How much do the electrons of Tb⁵⁴⁺ repel?

Tb⁵⁴⁺ (sodium-like terbium) has 11 electrons and a fixed nucleus, with H = Σᵢ(−½∇ᵢ² − 65/rᵢ) + W (continuum, nonrelativistic, atomic units), where W sums 1/rᵢⱼ over 55 pairs. Bound ⟨W⟩ and ⟨Σ1/rᵢ⟩ in an exact ground state, of energy E.

Bounds are rounded outwards (lower ones down, upper ones up). The gap and percentages come from the printed numbers.

The Hartree–Fock determinant [Ne] 3s ²S gives E ≤ −8076.6. So for any number t, a lower bound L on H + tW gives, in the ground state, t⟨W⟩ ≥ L − E ≥ L + 8076.6. Smearing the 11 electrons to Gaussians of width s lowers their repulsion, and their difference from a screening charge (charges q shaped like exp(−r²/a²)) has a positive Coulomb energy. Dropping that square gives Onsager's inequality W ≥ Σᵢu(rᵢ) − D, with u(r) = maxₛ[Σq erf(r/√(a² + s²))/r − 1/(√(2π)s)] and D = ΣΣqq′/√(π(a² + a′²)). That leaves independent electrons, whose lowest levels we add up. At t = 0, (q, a) = (1.8, 0.023), (6.2, 0.069), (2.9, 0.15) gives D ≤ 635.65 (the unrounded sum of self-energies near 56.2, 222, 22.4 and cross terms near 173, 38.8, 123). At a few radii, with one term for each Gaussian and the smeared electron's self-energy last, adding the terms as rounded:

r | best s | u(r) | screened charge 65 − ru
0.01 | 0.016 | 70 + 98 + 22 − 25 = 165 | 63.4
0.02 | 0.018 | 60 + 96 + 22 − 22 = 156 | 61.9
0.05 | 0.028 | 34.2 + 81.6 + 20.7 − 14.2 = 122.3 | 58.9
0.1 | 0.047 | 17.9 + 56.4 + 18.3 − 8.5 = 84.1 | 56.6
0.2 | 0.096 | 9.0 + 30.5 + 12.9 − 4.2 = 48.2 | 55.4
0.5 | 0.26 | 3.58 + 12.29 + 5.69 − 1.53 = 20.03 | 55.0

Lower bounds on the filled levels of −½∇² − 65/r + u are 1s² −1961.63, 2s² −436.18, 2p⁶ −426.14, 3s −183.39, so E ≥ −7535.85 − 635.65 ≥ −8171.5. That gap, 94.9 or 1.2% of the upper bound's size, gets divided by t, so t can't be small, while a large t distorts the atom.

The ground state's kinetic energy is |E| (virial theorem), so rescaling it gives the sharper 2|E| − t⟨W⟩ ≤ 2√(|E||L|). As |E| − √(|E||L|) grows with |E| here, 8076.6 may stand for |E|. The table shows both versions.

t | L | ⟨W⟩, plain | ⟨W⟩, rescaled
−1 | −8684.8 | ≤ 609 | ≤ 598
−0.95 | −8658.5 | ≤ 613 | ≤ 602
−0.7 | −8528.0 | ≤ 645 | ≤ 637
−0.5 | −8424.8 | ≤ 697 | ≤ 690
−0.2 | −8272.1 | ≤ 978 | ≤ 972
0.7 | −7828.4 | ≥ 354 | ≥ 357
1.5 | −7453.1 | ≥ 415 | ≥ 424
2 | −7227.6 | ≥ 424 | ≥ 436
3 | −6798.9 | ≥ 425 | ≥ 444
5 | −6034.1 | ≥ 408 | ≥ 438
7 | −5431.9 | ≥ 377 | ≥ 415

At t = −1, the repulsion is gone, and L = −65²(2/2 + 8/8 + 1/18). Hence ⟨W⟩ ≤ 2(8076.6 − √(8076.6 × 8684.8))/(−1) ≤ 598.

At t = 3, with u and D multiplied by 4, (q, a) = (1.8, 0.025), (5.9, 0.081), (3.1, 0.19) gives 4D ≤ 2069.87 (the unrounded sum of self-energies near 207, 686, 80.7 and cross terms near 565, 131, 400) and, per electron, the lower bounds 1s² −1595.45, 2s² −206.81, 2p⁶ −177.26, 3s −60.89, so H + tW ≥ −4728.97 − 2069.87 ≥ −6798.9. Hence ⟨W⟩ ≥ 2(8076.6 − √(8076.6 × 6798.9))/3 ≥ 444.

So 444 ≤ ⟨W⟩ ≤ 598, around the determinant's 590. The width is 26% of that value and 1.6 times the energy gap, and rescaling removed 16% of the plain interval. The virial theorem also gives 65⟨Σ1/rᵢ⟩ = ⟨W⟩ + 2|E|, so ⟨Σ1/rᵢ⟩ is between (444 + 16153.2)/65 ≥ 255.3 and (598 + 16343.0)/65 ≤ 260.7. The determinant has 2 × 64.50 + 2 × 15.31 + 6 × 15.25 + 1 × 6.45 ≈ 257.6, subshell by subshell. The ratio of repulsion to nuclear attraction, ⟨W⟩/(⟨W⟩ + 2|E|), lies between 0.026 and 0.036.